Zero-point energy of ¹¹B¹²C⁻ from local energies

The ³Π state of ¹¹B¹²C⁻, not rotating and with electron spin ignored, is modelled in cm⁻¹ on the whole line by

H = −11.74 d²/dx² + V, V = 39320y² + 2500y³ + 1100y⁴, y = 1 − e⁻ˣ < 1.

Here x = 2(r − 1.424) for a bond length r in Å, and the reduced mass 5.7417 u gives the kinetic coefficient K = 11.74. V was fitted to B3LYP/def2-TZVPPD energies from 1.20 to 1.82 Å (rms error 1 cm⁻¹ about its unrounded minimum) and made to keep a single well outside that range; the rounded numbers define H.

Enclose the lowest eigenvalue E₀, and test the spectroscopic formulas for ¹¹B¹²C⁻ against it. All claims are about this model, not about experiment.

Bounds, including any figure marked "at least", are rounded outwards (lower ones down, upper ones up). Slacks and percentages come from the printed numbers.

Expanding, V = 39320(x² − 0.9364x³ + 0.5159x⁴ + …). Perturbation theory then gives levels Y₀₀ + ωₑ(v + ½) − ωₑxₑ(v + ½)², with ωₑ = 2√(11.74·39320) = 1358.847747, ωₑxₑ = 10.216677 and Dunham's constant Y₀₀ = 0.019476.

A Morse curve D(y − η)² has levels (2v + 1)√(KD)(1 − η) − K(v + ½)². With D = 37939 and η = −0.0006, V minus that curve is about −0.01366 − 45.53y + 1381y² + 2500y³ + 1100y⁴, which is at least −0.38 (lowest at y = 0.016). So

E₀ ≥ √(11.74·37939)·1.0006 − 11.74/4 − 0.38 ≥ 664.4.

For A = d/dx + W(y), H = K A†A + U with U = V − KW² + K(1 − y)dW/dy, so E₀ ≥ min U. A linear W repeats the Morse comparison. A term wy² in W would cancel the 2500y³ at w ≈ 1.84, and keeps U bounded below for |w| < √(1100/11.74) = 9.68. Take

W = −0.46823 + 57.87y + 1.837y²,
U ≈ 676.82 − 0.03592y − 19.46y² + 3.907y³ + 1060y⁴.

U has minima 676.731 at y = −0.097 and 676.731 at y = 0.095, so E₀ ≥ 676.73. That removes 99% of the Morse bound's slack. It is still 0.16 under the best upper bound below, 676.888299. In an uncertified grid solution the discarded K⟨A†A⟩ accounts for 0.00010 cm⁻¹, and the rest is the mean of U above the bound.

From above, take φ = exp(−57.45x − 57.9e⁻ˣ). Integrating by parts, 115.8⟨yⁿ⁺¹⟩ = (0.9 − n)⟨yⁿ⟩ + n⟨yⁿ⁻¹⟩, so ⟨y⟩ = 0.007772, ⟨y²⟩ = 0.0086288670, ⟨y³⟩ = 5.2265×10⁻⁵ and ⟨y⁴⟩ = 0.00022260. The kinetic energy is 11.74·57.45/2, and

E₀ ≤ ⟨H⟩ ≈ 337.23150 + 339.28705 + 0.13066 + 0.24486, at most 676.8941.

The local energy Hφ/φ ≈ 677.37 − 67.97y − 37.29y² + 2500y³ + 1100y⁴ has variance σ² = 23.357. Also V ≥ 38000(y + 0.002)² − 5, which puts E₁ above 1976. Temple's inequality, E₀ ≥ ⟨H⟩ − σ²/(E₁ − ⟨H⟩), then lowers ⟨H⟩ by 23.357/(1976 − 676.8941) ≈ 0.01798, to E₀ ≥ 676.8760.

Now multiply φ by a polynomial F(y). Any positive ψ gives Barta's bound E₀ ≥ min Hψ/ψ, which is the factorization with W = −ψ′/ψ; a linear program chooses F for it. Temple's bound uses the F of lowest energy (Ritz's). Each slack is the distance below 676.888299, relative to the anharmonic shift |E₀ − ωₑ/2| = 2.54.

degree ≤ | Barta | slack | Temple | slack | Ritz (upper) | time
0 | −2410.6 | 122000% | 676.8760 | 0.48% | 676.8941 | 200 ms
2 | 668.6 | 326% | 676.876 | 0.48% | 676.8939 | 400 ms
4 | 676.37 | 20% | 676.888257 | 0.0017% | 676.888308 | 500 ms
6 | 676.859 | 1.2% | 676.888298 | 3.9×10⁻⁵% | 676.888299 | 700 ms
8 | 676.8872 | 0.043% | 676.888298 | 3.9×10⁻⁵% | 676.888299 | 1.3 s

Barta's certificate for degree ≤ 6 is F = 1 + 0.018494y + 0.02252y² − 0.5953y³ − 0.655y⁴ − 0.4y⁵ + 0.61y⁶. Its local energy dips to 676.8610 at y = −0.194, 676.8592 at y = −0.023 and 676.8592 at y = 0.132, while φ has an rms width of 0.093 in y. Sturm's theorem shows that neither F nor (H − 676.859)(Fφ)/φ has a root with y ≤ 1.

Barta's bound passes Temple's for φ alone at degree 8. For ¹¹B¹²C⁻ the best enclosure is 676.888298 ≤ E₀ ≤ 676.888299 cm⁻¹. Hence ωₑ/2 = 679.42 is too high by at least 2.5, ωₑ/2 − ωₑxₑ/4 = 676.8697 is too low by at least 0.018 and ωₑ/2 − ωₑxₑ/4 + Y₀₀ = 676.889180 is too high by at least 0.00088.

Gaps and ratios use the printed bounds unless stated. Intermediate decimals and uncertified values are each rounded from full precision. The final lower bound is the table's at degree 6, and the worked certificates are lower rungs.